Ising network of six spins with a mode that reaches three spins

With Pauli matrices X, Y, Z, and no cut-off on the quanta, whose energy is the unit,
H = h + a†a + gV(a + a†), g = 0.5,
h = X₁ + X₂ + X₃ + X₄ + X₅ + X₆ + 0.25(Z₁Z₂ + Z₁Z₅ + Z₂Z₃ + Z₂Z₄ + Z₂Z₅ + Z₂Z₆ + Z₃Z₄ + Z₃Z₆ + Z₄Z₅ + Z₄Z₆),
V = Z₁ + Z₂ + Z₅.
Enclose the lowest energy E.

Bounds are rounded outwards (lower ones down, upper ones up). Gaps come from the printed numbers.

h has the lowest level −6.129. With |A|² = A†A, dropping |a + gV|² leaves h − 0.25V² ≥ −6.899, where
V² = 3 + 2(Z₁Z₂ + Z₁Z₅ + Z₂Z₅).
The bound ignores the commutators
C = [h, V] = −2i(Y₁ + Y₂ + Y₅),
D = [V, C] = −4(X₁ + X₂ + X₅),
C†C = 12 + 8(Y₁Y₂ + Y₁Y₅ + Y₂Y₅).

Eigenstates have ⟨[H, Va]⟩ = ⟨(C − V)a − gV²⟩ = 0. Adding cg times this and its adjoint turns the square into |a + g(1 − c)V − gcC|², and leaves h − g²[(1 + c²)V² − c(1 − c)D + c²C†C]. Its lowest level, a lower bound on E for any c, is at least −6.601 at c = 0.15, −6.563 at 0.2, −6.556 at 0.25, −6.581 at 0.3 and −6.738 at 0.4 (near the best of eleven values tried, 30 ms in all). For c = 0.25 the operator is
h − 0.265625V² + 0.046875D − 0.015625C†C = −0.984375 + 0.8125(X₁ + X₂ + X₅) + X₃ + X₄ + X₆ − 0.125(Y₁Y₂ + Y₁Y₅ + Y₂Y₅) − 0.28125(Z₁Z₂ + Z₁Z₅ + Z₂Z₅) + 0.25(Z₂Z₃ + Z₂Z₄ + Z₂Z₆ + Z₃Z₄ + Z₃Z₆ + Z₄Z₅ + Z₄Z₆).

The adiabatic bound works with the coordinate q = (a + a†)/2 instead. The zero-point energy of an oscillator of frequency κ gives a†a ≥ (1 − κ²)q² − (1 − κ)/2, and what is left can be minimized at each q. The lowest level of h + qV is concave in q, so it lies above its chords, and its slope is at most 3 in size. At q = 0, ±0.25, …, ±1.75 it is at least −6.129, −6.191, −6.373, −6.667, −7.061, −7.536, −8.075, −8.662. With κ = 0.3 the worst piece is −5.485 − 1.576q + 0.91q² − 0.35, at q ≈ 0.866, so E ≥ −6.518. A finer and wider grid gives −6.507 at κ = 0.3, and a coherent state at q = 0 gives E ≤ −6.128.

Ritz gives −6.305 with 1 quantum, −6.358 with 2, −6.3898 with 4 and −6.393842 with 8. From below, E ≥ x if every 64×64 pivot Fₙ = h + n − x − (n + 1)g²VFₙ₊₁⁻¹V is positive, where a completed square shows Fₙ ≥ n/2 for large n. With that and Ritz at 22 quanta, E is in [−6.3938554, −6.3938553] (0.1 s). Relative to the shift from h's level (≈ 0.265) the gaps are 191% (square), 61% (commutator) and 43% (adiabatic).

uncertified means | h | V² | D | C†C
lowest level at c = 0 | −5.91 | 3.95 | 11.64 | 8.91
at c = 0.25 | −5.92 | 3.91 | 11.63 | 9.15
Ritz state, with ⟨a†a⟩ ≈ 0.27 | −5.78 | 3.53 | 10.89 | 13.71

As g varies, with the lower bounds on the left:
g | square | commutator (c) | adiabatic (κ) | E | coherent state
0.125 | −6.167 | −6.148 (0.2) | −6.149 (0.96) | [−6.140, −6.139] | −6.128
0.25 | −6.288 | −6.209 (0.2) | −6.204 (0.85) | [−6.176, −6.175] | −6.128
0.375 | −6.514 | −6.330 (0.2) | −6.305 (0.65) | [−6.248, −6.247] | −6.128
0.5 | −6.899 | −6.556 (0.25) | −6.507 (0.3) | [−6.394, −6.393] | −6.128
0.75 | −8.574 | −8.192 (0.15) | −8.479 (0.05) | [−8.028, −8.027] | −7.992
1 | −11.943 | −11.792 (0.05) | −12.186 (0.05) | [−11.698, −11.697] | −11.686